A particle in a polyiamond of 20 triangles

·· ·· ▲A ▼B ▲C ▼D ▲E ▼F ··
·· ▲G ▼H ▲I ▼J ▲K ▼L ▲M ▼N
▲O ▼P ·· ▼Q ▲R ▼S ·· ▼T ··

These equilateral triangles of side 1 are joined along their common edges. Bound the lowest eigenvalue λ₁ of the continuum −∇² with hard walls. How much must be known about the higher levels?

Bounds are rounded outwards (lower ones down, upper ones up), and the tabulated levels μ are rounded down and Ritz values up. Gaps come from the printed bounds.

The area is 5√3, so Faber–Krahn gives λ₁ ≥ 2.097. Along the three lattice directions, chord lengths ℓ are at most (4, 3, 3) in H, I, J, K and L; (3, 3, 3) in A, B, C, D and E; (4, 3, 2) in M. Each chord costs at least π²/ℓ², |∇ψ|² is 2/3 of the three squared derivatives' sum, and no triangle, listed or not, has a smaller Σ1/ℓ² than the first, so λ₁ ≥ (2π²/3)(1/16 + 1/9 + 1/9) ≥ 1.873.

Crouzeix–Raviart functions are linear on each triangle and match only at edge midpoints. Their lowest level μ obeys μu = 16u − 4s, where s sums u over the other edges of an edge's two triangles. By Collatz–Wielandt, the largest s/u for any positive u on the 22 inner edges bounds μ from below:

edge | u | s | s/u ≤
AB | 21 | 30 + 40 = 70 | 3.334
AH | 30 | 21 + 27 + 51 = 99 | 3.300
BC | 40 | 21 + 44 + 69 = 134 | 3.350
CD | 44 | 40 + 69 + 38 = 147 | 3.341
CJ | 69 | 40 + 44 + 71 + 77 = 232 | 3.363
DE | 38 | 44 + 28 + 55 = 127 | 3.343
EF | 28 | 38 + 55 = 93 | 3.322
EL | 55 | 38 + 28 + 69 + 50 = 185 | 3.364
GH | 27 | 30 + 9 + 51 = 90 | 3.334
GP | 9 | 27 + 3 = 30 | 3.334
HI | 51 | 30 + 27 + 71 + 42 = 170 | 3.334
IJ | 71 | 69 + 51 + 42 + 77 = 239 | 3.367
IQ | 42 | 51 + 71 + 19 = 141 | 3.358
JK | 77 | 69 + 71 + 69 + 50 = 259 | 3.364
KL | 69 | 55 + 77 + 50 + 50 = 232 | 3.363
KS | 50 | 77 + 69 + 21 = 167 | 3.340
LM | 50 | 55 + 69 + 22 + 22 = 168 | 3.360
MN | 22 | 50 + 22 = 72 | 3.273
MT | 22 | 50 + 22 = 72 | 3.273
OP | 3 | 9 | 3.000
QR | 19 | 42 + 21 = 63 | 3.316
RS | 21 | 50 + 19 = 69 | 3.286

So μ ≥ 16 − 4×239/71 = 180/71, from IJ. Liu's bound 1/λ₁ ≤ 1/μ + (0.1893h)² allows for what such functions miss on triangles of side h. With h = 1 it gives λ₁ ≥ 2.324. From above, take a continuous piecewise linear ψ with these values on the lattice with h = 1/2, where dots lie on the wall:

             ·   ·   ·   ·   ·   ·   ·
           ·   7  11  12   9   4   ·
         ·   8  16  20  17  10   ·   ·   ·
       ·   4  12  20  20  13   5   1   ·
     ·   1   ·  11  16  12   ·   1   ·
   ·   0   ·   ·   7   7   ·   ·   ·
 ·   ·   ·       ·   ·   ·       ·

With Σψ² = 3296 and Σψψ′ = 8001 over neighbouring pairs, λ₁ ≤ 32(9888 − 8001)/(9888 + 8001) ≤ 3.376. On finer meshes, the same two methods give:

h | edges | μ | lower | upper | gap/upper | time
1/2 | 104 | 2.885 | 2.812 | 3.369 | 17% | 9 ms
1/4 | 448 | 2.998 | 2.978 | 3.174 | 6.2% | 20 ms
1/8 | 1856 | 3.0425 | 3.037 | 3.111 | 2.4% | 40 ms
1/16 | 7552 | 3.0605 | 3.059 | 3.088 | 0.94% | 0.3 s (also bounding λ₂ to λ₅)

The finest mesh also proves λ₂ ≥ ρ = 6.44. For a normalized trial state u of energy Λ < ρ and a field σ with div σ = −Λu, let η² = ∫|σ − ∇u|². Lehmann–Goerisch gives 1/λ₁ ≤ 1/Λ + ρη²/(Λ²(ρ − Λ)).

degree | triangles | η² | lower | upper Λ | gap/upper | time
2 | 80 | 0.051 | 3.014 | 3.110 | 3.1% | 10 ms
4 | 80 | 0.0132 | 3.056 | 3.082 | 0.84% | 20 ms
2 | 156, graded | 0.0078 | 3.065 | 3.0805 | 0.50% | 10 ms
4 | 232, graded | 6.3×10⁻⁵ | 3.07345 | 3.07358 | 0.0042% | 30 ms

Keep degree 4 without grading, whose lowest Ritz values are 3.082, 6.530, 8.282 and 10.67. With n states, ρ must bound level n + 1 and exceed the n-th of these.

n | source of ρ | ρ | λ₁ ≥ | gap/3.082
1 | two equal discs (Krahn–Szegő) | 4.19 | 3.032 | 1.6%
1 | h = 1/2 | 5.47 | 3.051 | 1.0%
1 | h = 1/4 | 6.12 | 3.055 | 0.88%
1 | h = 1/16 | 6.44 | 3.056 | 0.84%
2 | h = 1/16 | 8.26 | 3.060 | 0.71%
4 | h = 1/16 | 13.0 | 3.064 | 0.58%